Is the ground state in a magnetic field rotationally symmetric?

(a) A particle in the plane has H = −∇² − BL + B²r²/4 + v, with L its angular momentum, B = 1 and v = r⁴ + 8/r². Let E(m) be its lowest energy with L = m. Without a field the ground state has m = 0. Prove or refute that it still has.
(b) As in (a), with B = 3.
(c) As in (a), with B = 4.

Bounds are rounded outwards (lower ones down, upper ones up). Differences and percentages come from the rounded numbers as printed.

(a) For ψ = rᵐe^(imθ)f(r) with m ≥ 0, f is a radial function in 2m + 2 dimensions with V = v + B²r²/4 − mB, and E(−m) = E(m) + 2mB.

For m = 1, V = r⁴ + r²/4 − 1 + 8/r². The state f = r² e^(−ar²/2) has ⟨rⁿ⁺²⟩/⟨rⁿ⟩ = (n + 8)/(2a), and kinetic energy 4a/3. So ⟨H⟩ = 4a/3 + 20/a² + 1/a − 1 + 8a/3, which has a minimum near a = 2.19, and a = 9/4 gives E(1) ≤ 3 + 320/81 + 4/9 − 1 + 6 = 1004/81 < 12.40.

For m = 0, V = r⁴ + r²/4 + 8/r². For real W(r), integrating ‖ψ′ + Wψ‖² by parts gives H = A†A + U, with A = d/dr + W and U = V + div W − W², where div W = W′ + W/r (it is enough to treat ψ that vanish near r = 0). As A†A ≥ 0, E(0) ≥ inf U, and a number lies under U if the difference can be written with no negative term. With W = kr² + br + a/r, U = (1 − k²)r⁴ − 2bkr³ + (1/4 − b²)r² + (3k − 2ak)r + 2b − 2ab + (8 − a²)/r², and inf U is largest near a = −2.68, b = 1.06 and k = 0.686. For W = 17r²/25 + 53r/50 − 133/(50r),
  div W = 51r/25 + 53/25 and W² = 289r⁴/625 + 901r³/625 + 2809r²/2500 − 2261r/625 − 7049/1250 + 17689/(2500r²)
  U = 336r⁴/625 − 901r³/625 − 546r²/625 + 3536r/625 + 9699/1250 + 2311/(2500r²)
  r²(U − 188/15) = 336r⁶/625 − 901r⁵/625 − 546r⁴/625 + 3536r³/625 − 17903r²/3750 + 2311/2500 = (r − 3/2)²[(r − 1)²(336r²/625 + 779r/625 + 2144/5625) + 43r/675 + 167/5625] + r⁴/225 + 167r³/67500 ≥ 0
so E(0) ≥ 188/15 > 12.53.

So the claim is false. Uncertified, the levels for m = 0 to 3 are 12.599, 12.310, 13.277 and 15.177. The proved E(0) − E(1) ≥ 12.53 − 12.4 = 0.13 is 45% of the numerical difference.

(b) For m = 2, V = r⁴ + 9r²/4 − 6 + 8/r². Take f = φ = r² e^(−3r²/2), so that f′/φ = 2/r − 3r. Averaging over the normalized φ², ⟨rⁿ⁺²⟩/⟨rⁿ⟩ = (n + 10)/6, so ⟨1/r²⟩ = 3/4, ⟨r²⟩ = 5/3 and ⟨r⁴⟩ = 10/3. Then
  kinetic = ⟨9r² − 12 + 4/r²⟩ = 15 − 12 + 3 = 6
  potential = ⟨r⁴ + 9r²/4 − 6 + 8/r²⟩ = 10/3 + 15/4 − 6 + 6 = 85/12
and E(2) ≤ 6 + 85/12 = 157/12 < 13.09.

For m = 0, V = r⁴ + 9r²/4 + 8/r². With W = br + a, U = r⁴ + (9/4 − b²)r² − 2abr + 2b − a² + a/r + 8/r², and inf U is largest near a = −4.82 and b = 4.54. For W = 9r/2 − 19/4,
  div W = 9 − 19/(4r) and W² = 81r²/4 − 171r/4 + 361/16
  U = r⁴ − 18r² + 171r/4 − 217/16 − 19/(4r) + 8/r²
  r²(U − 46/3) = r⁶ − 18r⁴ + 171r³/4 − 1387r²/48 − 19r/4 + 8 = (r − 1)²[r(r − 9/5)²(r + 28/5) + (48/25)(r − 39/20)² + 47r/500 + 62/625] + (49/240)(r − 12/7)² ≥ 0
so E(0) ≥ 46/3 > 15.33.

So the claim is false. Uncertified, the levels for m = 0 to 4 are 15.932, 13.757, 13.027, 13.340 and 14.367. The proved E(0) − E(2) ≥ 15.33 − 13.09 = 2.24 is 77% of the numerical difference.

(c) For m = 3, V = r⁴ + 4r² − 12 + 8/r². Take f = φ = r e^(−3r²/2), so that f′/φ = 1/r − 3r. Averaging over the normalized φ², ⟨rⁿ⁺²⟩/⟨rⁿ⟩ = (n + 10)/6, so ⟨1/r²⟩ = 3/4, ⟨r²⟩ = 5/3 and ⟨r⁴⟩ = 10/3. Then
  kinetic = ⟨9r² − 6 + 1/r²⟩ = 15 − 6 + 3/4 = 39/4
  potential = ⟨r⁴ + 4r² − 12 + 8/r²⟩ = 10/3 + 20/3 − 12 + 6 = 4
and E(3) ≤ 39/4 + 4 = 55/4 = 13.75.

For m = 0, V = r⁴ + 4r² + 8/r². With W = ar², U = (1 − a²)r⁴ + 4r² + 3ar + 8/r², and inf U is largest near a = 1.00. For W = r²,
  div W = 3r and W² = r⁴
  U = 4r² + 3r + 8/r²
  r²(U − 73/5) = 4r⁴ + 3r³ − 73r²/5 + 8 = (r − 11/10)²(4r² + 59r/5 + 163/25) + 33r/500 + 277/2500 ≥ 0
so E(0) ≥ 73/5 = 14.6.

So the claim is false. Uncertified, the levels for m = 0 to 5 are 18.515, 15.436, 13.958, 13.617, 14.038 and 14.984. The proved E(0) − E(3) ≥ 14.6 − 13.75 = 0.85 is 17% of the numerical difference.